A one-dimensional complex ABCD with contact forces

The real line holds one particle A of mass 1 and charge −1, one particle B of mass 1 and charge 1, one particle C of mass 5 and charge 1 and one particle D of mass 3 and charge −1. H = Σpᵢ²/2mᵢ + Σgᵢⱼδ(xᵢ − xⱼ) over six pairs (ħ = 1), with the charges' products g(AB) = −1, g(AC) = −1, g(AD) = 1, g(BC) = 1, g(BD) = −1 and g(CD) = −1. Is ABCD stable, and where is the bottom E of its spectrum?

Decimal bounds, including those on the margin of stability, are rounded outwards (lower ones down, upper ones up). Percentages come from the printed bounds.

A pair of reduced mass μ has the cusp exp(−κ|x|), with κ = −μg: κ(AB) = 1 × 1/2 = 1/2, κ(AC) = 1 × 5/6 = 5/6, κ(AD) = −1 × 3/4 = −3/4, κ(BC) = −1 × 5/6 = −5/6, κ(BD) = 1 × 3/4 = 3/4 and κ(CD) = 1 × 15/8 = 15/8. So AB is bound at −½ × 1/2 × 1 = −1/4, AC is bound at −½ × 5/6 × 1 = −5/12, BD is bound at −½ × 3/4 × 1 = −3/8 and CD is bound at −½ × 15/8 × 1 = −15/16.

Hall–Post: the internal kinetic energy is the sum of the pairs' relative ones with weights (mᵢ + mⱼ)/10, and each weight divides that pair's energy. Dropping the AD and BC repulsion leaves E ≥ −(1/4)/(1/5) − (5/12)/(3/5) − (3/8)/(2/5) − (15/16)/(4/5) = −2335/576 ≥ −4.0539.

Barta: E is at least the least Hψ/ψ of any positive ψ. The product ψ of the six cusps cancels every δ, and decays in each gap at the rate a = Σκ of the pairs spanning it. With vᵢ = −∂ᵢ ln ψ/mᵢ, the twelve orderings up to reflection have
ordering | a | v | Hψ/ψ = −Σ½mv²
ABCD | 7/12, 0, 15/8 | −7/12, 7/12, −3/8, 5/8 | −23/18
ABDC | 7/12, 0, 15/8 | −7/12, 7/12, −5/8, 3/8 | −23/18
ACBD | 7/12, 19/24, 15/8 | −7/12, −1/24, −13/12, 5/8 | −97/72
ACDB | 7/12, 19/24, 5/12 | −7/12, −1/24, 1/8, 5/12 | −41/144
ADBC | 7/12, 95/24, 15/8 | −7/12, −9/8, 25/12, 3/8 | −661/144
ADCB | 7/12, 95/24, 5/12 | −7/12, −9/8, 17/24, 5/12 | −491/144
BACD | 5/12, 0, 15/8 | −5/12, 5/12, −3/8, 5/8 | −10/9
BADC | 5/12, 0, 15/8 | −5/12, 5/12, −5/8, 3/8 | −10/9
BCAD | 5/12, 95/24, 15/8 | −5/12, −17/24, 25/12, 5/8 | −295/72
BDAC | 5/12, 19/24, 15/8 | −5/12, −1/8, −13/12, 3/8 | −151/144
CABD | 15/8, 19/24, 15/8 | −3/8, 13/12, −13/12, 5/8 | −19/9
CBAD | 15/8, 95/24, 15/8 | −3/8, −25/12, 25/12, 5/8 | −95/18
The least value, in CBAD, proves E ≥ −95/18 ≥ −5.2778. The rate between AB and CD is 0, so ψ is not normalizable and is no trial state.

The v need not be a gradient. Squaring ∂ᵢ + mᵢvᵢ proves E ≥ −max Σ½mv² whenever the separation speeds of two neighbours, before and after their exchange, add up to at least −2g: 2 for AB, 2 for AC, −2 for AD, −2 for BC, 2 for BD and 2 for CD. The optimum rounds to this, with v reversed and negated in mirror images.
ordering | v | Σ½mv²
ABCD | −0.76, 0.6, −0.38, 0.67 | 1.50315
ABDC | −0.97, −0.41, −0.42, 0.53 | 1.52135
ACBD | −1.08, 0.07, −0.95, 0.55 | 1.50045
ACDB | −1.02, −0.28, 0.47, 0.97 | 1.518
ADBC | −0.01, −0.51, 1.5, 0 | 1.5152
ADCB | −0.26, −0.75, 0.5, 0 | 1.50255
BACD | −0.95, −0.31, −0.21, 0.77 | 1.4989
BADC | −0.84, 0.6, −0.61, 0.41 | 1.5112
BCAD | 0, −0.34, 1.56, 0.05 | 1.50955
BDAC | −1.19, −0.04, −0.83, 0.43 | 1.51715
CABD | −0.5, 0.35, −0.11, 0.74 | 1.5137
CBAD | 0, −1.23, 1.23, 0 | 1.5129
In ABCD, for instance, AB has 1.36 + 0.64 = 2 with BACD, BC has −0.98 − 1.02 = −2 with ACBD and CD has 1.05 + 0.95 = 2 with ABDC. Hence E ≥ −1.52135.

For an upper bound, let the rate in a gap depend freely on the two groups that it separates: a = 0.74 for A–BCD, 0.7 for B–ACD, 2.1 for C–ABD, 2 for D–ABC, 0.47 for AB–CD, 1.5 for AC–BD and 3.4 for AD–BC.
ordering | probability | v | Σ½mv² | contacts Σga
ABCD | 0.1569 | −0.74, 0.27, −0.306, 2/3 | 1.211 | −0.74 + 0.47 − 2 = −2.27
ABDC | 0.1495 | −0.74, 0.27, −163/300, 0.42 | 1.194 | −0.74 − 0.47 − 2.1 = −3.31
ACBD | 0.0492 | −0.74, −0.152, −0.5, 2/3 | 1.123 | −0.74 + 1.5 − 2 = −1.24
ACDB | 0.1405 | −0.74, −0.152, 4/15, 0.7 | 0.6832 | −0.74 − 1.5 − 0.7 = −2.94
ADBC | 0.0207 | −0.74, −133/150, 1.3, 0.42 | 2.739 | 0.74 − 3.4 + 2.1 = −0.56
ADCB | 0.0620 | −0.74, −133/150, 0.54, 0.7 | 2.427 | 0.74 − 3.4 + 0.7 = −1.96
BACD | 0.1659 | −0.7, 0.23, −0.306, 2/3 | 1.172 | −0.7 − 0.47 − 2 = −3.17
BADC | 0.1580 | −0.7, 0.23, −163/300, 0.42 | 1.155 | −0.7 + 0.47 − 2.1 = −2.33
BCAD | 0.0229 | −0.7, −0.54, 1.4, 2/3 | 2.621 | 0.7 − 3.4 + 2 = −0.7
BDAC | 0.0495 | −0.7, −4/15, −0.6, 0.42 | 0.9727 | −0.7 + 1.5 − 2.1 = −1.3
CABD | 0.0173 | −0.42, 0.6, −0.5, 2/3 | 1.413 | −2.1 − 1.5 − 2 = −5.6
CBAD | 0.0076 | −0.42, −1.3, 1.4, 2/3 | 2.933 | 2.1 − 3.4 + 2 = 0.7
The unrounded entries give E ≤ −1.2652, and sums of 3, 8 and 24 such functions give −1.2719, −1.2989 and −1.3121 (1.2 s).

Against E ≤ −1.3121, relative gaps are 209% for Hall–Post, 302% for Barta and 15% for the unrounded v, whose bound is −1.5096 (20 ms). Dropping the AD repulsion lowers that to −1.900. Dropping the BC repulsion lowers that to −1.864. Uncertified, the optimum's multipliers (and the trial state) give probability 0.131 (0.156) to BACD, 0.058 (0.144) to ACDB and 0.128 (0.143) to ABDC, the trial state's three likeliest orderings, while ⟨δ⟩ is 0.56 (0.49) for AB, 0.52 (0.51) for AC, 0.10 (0.27) for AD, 0.05 (0.26) for BC, 0.53 (0.47) for BD and 1.56 (1.69) for CD.

The same bound on the fragments gives thresholds of −19/16 for AB + CD, at least −1.1064 for A + BCD, at least −1.0667 for B + ACD, −19/24 for AC + BD, at least −0.6575 for D + ABC, at least −0.6014 for C + ABD and 0 for AD + BC. So ABCD is stable, by at least 0.1246 and at most 0.3221, against AB + CD.